Particular solutions in a notched heptagon

The vertices are A(4, 0), B(5, 4), C(4, 5), D(2, 3), E(1, 5), F(0, 3) and G(0, 1), anticlockwise. Enclose the lowest eigenvalues of the continuum −∇² with hard walls.

Bounds are rounded outwards (lower ones down, upper ones up), and the relative error ε is rounded up.

In polar coordinates about a corner, with θ = 0 on the next side and continuous across the polygon, write [ν] = J_ν(1.26r) sin νθ. If ν is a multiple of 180°/angle, this vanishes on both adjacent sides. The sum u of the terms below solves −∇²u = 1.26²u exactly, and is fitted to be small on the walls. Every fit starts from an accurate finite-element estimate of the level.

corner | angle | terms | r, θ at (3, 2) | value there
A | 90° | −0.62[2] − 0.19[4] | 2.236, 40.6° | −0.2996
B | 120.96° | −0.31[1.488] − 4.21[2.976] | 2.828, 90.0° | 1.6022
C | 90° | −3.45[2] | 3.162, 26.6° | −1.0156
D | 288.43° | 1.39[0.624] + 0.04[1.248] + 0.08[1.872] − 1.56[2.496] + 0.63[3.120] + 1.93[3.744] | 1.414, 198.4° | 0.4587
E | 53.13° | −0.72[3.388] | 3.606, 60.3° | 0.1233
F | 153.43° | −0.26[1.173] − 2.11[2.346] − 0.32[3.519] | 3.162, 71.6° | −0.0883
G | 104.04° | −0.67[1.730] + 1.1[3.460] | 3.162, 32.5° | 0.2181

side | u at its midpoint, corner by corner | proved bound on its size along the side
AB | −1.314 + 0.464 + 0.199 + 0.181 + 0.464 = −0.006 | 0.024
BC | −0.009 + 0.137 − 0.038 − 0.219 + 0.150 = 0.021 | 0.024
CD | −0.060 − 0.833 + 0.118 + 0.825 − 0.055 = −0.005 | 0.041
DE | 0.148 − 1.309 + 1.175 + 0.520 − 0.532 = 0.002 | 0.027
EF | 0.211 − 0.527 + 0.554 + 0.051 − 0.271 = 0.018 | 0.048
FG | 0.098 − 0.092 − 0.280 + 0.449 − 0.127 = 0.048 | 0.058
GA | 0.739 + 0.642 − 0.240 − 0.150 − 0.976 = 0.015 | 0.046

On the disc of radius 1.4 about (3, 2), the angular mean of u is 0.999 J₀(1.26r), whose square integrates to 0.999²π×1.4²(J₀² + J₁²), with J₀ = 0.361 and J₁ = 0.581 at the rim. So ‖u‖ ≥ 1.69. Then ε = (wall maximum)√area/‖u‖ ≤ 0.058√16.5/1.69 ≤ 0.14, and Moler–Payne puts a level between 1.26²/(1 ± ε), in [1.39, 1.85]. It is λ₁, since finite elements prove λ₂ ≥ 2.78. Longer sums, with the wavenumber refitted, give:

terms | relative error ε | lower | upper | time
24 | 0.011 | 1.588 | 1.625 | 0.2 s
32 | 0.00049 | 1.6057 | 1.6074 | 0.3 s
40 | 8.3×10⁻⁵ | 1.60644 | 1.60672 | 0.5 s
48 | 7.3×10⁻⁶ | 1.606566 | 1.606591 | 0.6 s

With one corner left out and all 40 terms placed at the others, ε is useless without D (ν = 0.624), 0.016 without F (ν = 1.173), 0.0061 without B (ν = 1.488), 0.0046 without G (ν = 1.730), 8.5×10⁻⁵ without A (ν = 2), 5.9×10⁻⁵ without C (ν = 2) and 5.4×10⁻⁵ without E (ν = 3.388).

Higher levels are enclosed in the same way, and numbered by finite-element bounds on their neighbours.

level | the one before ≤ | the next ≥ | ε, 48 terms | enclosure
2 | 1.61 | 3.81 | 1.4×10⁻⁵ | 2.816033 to 2.816113
3 | 2.82 | 5.31 | 5.5×10⁻⁵ | 3.85676 to 3.85719
4 | 3.86 | 5.62 | 3.0×10⁻⁵ | 5.40380 to 5.40413